Ground-state bootstrap of a soft mode with three components

On the whole of ℝ³, with ħ = 1, H = ½(p_x² + p_y² + p_z²) + V and
  V = 0.25(x² + y² + z²) + 0.1(x² + y² + z²)² + (x²y² + x²z² + y²z²) − 2(x + y + z) − 3xyz.
Bound the ground energy E₀ on both sides.

Bounds, including derived ones, are rounded outwards (lower ones down, upper ones up). Widths, growth factors and percentages come from the printed numbers, and keep two significant digits.

Expanded, V = 0.1x⁴ + 1.2x²y² + 1.2x²z² + 0.1y⁴ + 1.2y²z² + 0.1z⁴ − 3xyz + 0.25x² + 0.25y² + 0.25z² − 2x − 2y − 2z. The ground state is invariant under (y, z) → (z, y) and (x, y) → (y, x). The partial derivatives of V are
  V_x = 0.4x³ + 2.4xy² + 2.4xz² − 3yz + 0.5x − 2
  V_y = 2.4x²y + 0.4y³ + 2.4yz² − 3xz + 0.5y − 2
  V_z = 2.4x²z + 2.4y²z + 0.4z³ − 3xy + 0.5z − 2
Stationarity, ⟨[H, O]⟩ = 0, gives
  O = xp_x: ⟨p_x²⟩ = 0.4⟨x⁴⟩ + 2.4⟨x²y²⟩ + 2.4⟨x²z²⟩ − 3⟨xyz⟩ + 0.5⟨x²⟩ − 2⟨x⟩
  O = p_x: 0.4⟨x³⟩ + 2.4⟨xy²⟩ + 2.4⟨xz²⟩ − 3⟨yz⟩ + 0.5⟨x⟩ − 2 = 0
So E₀ = ⟨ε⟩, with ε = 0.3x⁴ + 3.6x²y² + 3.6x²z² + 0.3y⁴ + 3.6y²z² + 0.3z⁴ − 7.5xyz + 0.5x² + 0.5y² + 0.5z² − 3x − 3y − 3z.

Every state has ⟨O†O⟩ ≥ 0, and the ground state also has ⟨O†[H, O]⟩ ≥ 0, as O cannot lower its energy. For O = ∂_x + W, with a polynomial W, these are ⟨P⟩ ≥ 0 and ⟨N⟩ ≥ 0, where
  P = xV_x + W² − W_x, N = ½V_xx − 2WV_x + 0.5|∇W|², and likewise in the other variables.

From below:
  O = ∂_x − 1.1 + 0.7x − 0.2y − 0.2z + 0.1x² + 0.8xy + 0.8xz + 0.1y² − 0.6yz + 0.1z²: P₁ = 0.41x⁴ + 0.16x³y + 0.16x³z + 3.06x²y² + 1.16x²yz + 3.06x²z² + 0.16xy³ − 0.8xy²z − 0.8xyz² + 0.16xz³ + 0.01y⁴ − 0.12y³z + 0.38y²z² − 0.12yz³ + 0.01z⁴ + 0.14x³ + 1.08x²y + 1.08x²z − 0.18xy² − 4.48xyz − 0.18xz² − 0.04y³ + 0.2y²z + 0.2yz² − 0.04z³ + 0.77x² − 2.04xy − 2.04xz − 0.18y² + 1.4yz − 0.18z² − 3.74x − 0.36y − 0.36z + 0.51
  O = ∂_y − 1.1 − 0.2x + 0.7y − 0.2z + 0.1x² + 0.8xy − 0.6xz + 0.1y² + 0.8yz + 0.1z²: P₂ = 0.01x⁴ + 0.16x³y − 0.12x³z + 3.06x²y² − 0.8x²yz + 0.38x²z² + 0.16xy³ + 1.16xy²z − 0.8xyz² − 0.12xz³ + 0.41y⁴ + 0.16y³z + 3.06y²z² + 0.16yz³ + 0.01z⁴ − 0.04x³ − 0.18x²y + 0.2x²z + 1.08xy² − 4.48xyz + 0.2xz² + 0.14y³ + 1.08y²z − 0.18yz² − 0.04z³ − 0.18x² − 2.04xy + 1.4xz + 0.77y² − 2.04yz − 0.18z² − 0.36x − 3.74y − 0.36z + 0.51
  O = ∂_z − 1.1 − 0.2x − 0.2y + 0.7z + 0.1x² − 0.6xy + 0.8xz + 0.1y² + 0.8yz + 0.1z²: P₃ = 0.01x⁴ − 0.12x³y + 0.16x³z + 0.38x²y² − 0.8x²yz + 3.06x²z² − 0.12xy³ − 0.8xy²z + 1.16xyz² + 0.16xz³ + 0.01y⁴ + 0.16y³z + 3.06y²z² + 0.16yz³ + 0.41z⁴ − 0.04x³ + 0.2x²y − 0.18x²z + 0.2xy² − 4.48xyz + 1.08xz² − 0.04y³ − 0.18y²z + 1.08yz² + 0.14z³ − 0.18x² + 1.4xy − 2.04xz − 0.18y² − 2.04yz + 0.77z² − 0.36x − 0.36y − 3.74z + 0.51
  ε − 0.48P₁ − 0.48P₂ − 0.48P₃ − 0.03V_x − 0.03V_y − 0.03V_z = 0.0936x⁴ − 0.096x³y − 0.096x³z + 0.48x²y² + 0.2112x²yz + 0.48x²z² − 0.096xy³ + 0.2112xy²z + 0.2112xyz² − 0.096xz³ + 0.0936y⁴ − 0.096y³z + 0.48y²z² − 0.096yz³ + 0.0936z⁴ − 0.0408x³ − 0.6x²y − 0.6x²z − 0.6xy² − 1.0488xyz − 0.6xz² − 0.0408y³ − 0.6y²z − 0.6yz² − 0.0408z³ + 0.3032x² + 1.3764xy + 1.3764xz + 0.3032y² + 1.3764yz + 0.3032z² − 0.8742x − 0.8742y − 0.8742z − 0.5544
This is −1.157 plus a sum of squares, whose exact Gram matrix has size 10.
Hence E₀ ≥ −1.157.

From above:
  O = ∂_x + 2.7x: N₄ = −2.16x⁴ − 12.96x²y² − 12.96x²z² + 16.2xyz − 2.1x² + 1.2y² + 1.2z² + 10.8x + 3.895
  O = ∂_y + 2.7y: N₅ = −12.96x²y² − 2.16y⁴ − 12.96y²z² + 16.2xyz + 1.2x² − 2.1y² + 1.2z² + 10.8y + 3.895
  O = ∂_z + 2.7z: N₆ = −12.96x²z² − 12.96y²z² − 2.16z⁴ + 16.2xyz + 1.2x² + 1.2y² − 2.1z² + 10.8z + 3.895
  −ε − 0.25N₄ − 0.25N₅ − 0.25N₆ − 0.66V_x − 0.66V_y − 0.66V_z = 0.24x⁴ + 2.88x²y² + 2.88x²z² + 0.24y⁴ + 2.88y²z² + 0.24z⁴ − 0.264x³ − 1.584x²y − 1.584x²z − 1.584xy² − 4.65xyz − 1.584xz² − 0.264y³ − 1.584y²z − 1.584yz² − 0.264z³ − 0.575x² + 1.98xy + 1.98xz − 0.575y² + 1.98yz − 0.575z² − 0.03x − 0.03y − 0.03z + 1.03875
This is −1 plus a sum of squares, whose exact Gram matrix has size 10.
Hence E₀ ≤ 1.

Give weight 1 to x, y and z and weight 2 to each momentum. Both conditions, for all O up to a total weight, and stationarity, for products of two such O, form a semidefinite program in the moments. Its least and greatest ⟨H⟩ bound E₀, and its duals are checked exactly. The width between the bounds is relative to the zero-point energy, E₀ − min V ≈ 3.43.

constraints | free moments | lower | upper | width | seconds
⟨V⟩ with position moments only | 10 | −4.4275 | none | — | 0.02
weight 2, without ⟨O†[H, O]⟩ ≥ 0 | 9 | −1.11 | none | — | 0.02
weight 2 (13 operators) | 13 | −1.11 | 0.53 | 0.48 | 0.04
weight 3 (32 operators) | 34 | −1.0047 | −0.984 | 0.0060 | 0.2
weight 4 (71 operators) | 62 | −0.998769 | −0.99833 | 1.3×10⁻⁴ | 1
weight 5 (140 operators) | 118 | −0.99872974 | −0.99872935 | 1.1×10⁻⁷ | 17

Trial states give E₀ ≤ −0.915 (Hartree product) and E₀ ≤ −0.99872966 (24 oscillator states a variable). The bootstrap's upper bound passes the first at weight 3.

With constraints left out at weight 4, each bound's distance from the opposite end of the best interval, [−0.99872974, −0.99872966], grows by the factor in brackets:

restriction | lower | upper
momenta appear in no product | −1.013 (×360) | −0.21 (×2000)
no product of two momenta | −0.998819 (×2.3) | −0.99813 (×1.5)
no O above weight 2 mixes variables | −1.071 (×1800) | −0.01 (×2500)
no O above weight 2 mixes three variables | −0.998792 (×1.6) | −0.99789 (×2.1)
⟨O†[H, O]⟩ ≥ 0 only to weight 3, stationarity kept | −1.0040 (×130) | −0.985 (×34)

The same constraints bound other means. The further columns are uncertified.

mean of | certified at weight 4 | a loose optimum at weight 2, without ⟨O†[H, O]⟩ ≥ 0 | Hartree product state
x | [0.77694, 0.77707] | 0.76 | 0.77
x² | [0.83836, 0.83851] | 0.82 | 0.81
xy | [0.59147, 0.59173] | 0.57 | 0.60
x⁴ | [1.37747, 1.37820] | 1.36 | 1.26
p_x² | [1.12183, 1.12234] | 1.03 | 1.16

O = y − z − 0.38xy + 0.38xz + 0.05y² − 0.05z² + 0.02x²y − 0.02x²z + 0.02xy² − 0.02xz² has zero mean, ⟨O[H, O]⟩ ≤ 0.7318 and ⟨O²⟩ ≥ 0.3773, so E₁ − E₀ ≤ 1.940 (diagonalization gives 1.938). A Gaussian with variances 0.22, 0.22 and 0.22, centred at (0.77, 0.77, 0.77), gives E₀ ≤ −0.9126, above the best upper bound by 2.5% of the zero-point energy. The harmonic approximation min V + ½Σω, with min V ≈ −4.4275 and ω ≈ 2.072, 2.072, 2.875, gives −0.918, which is provably too high.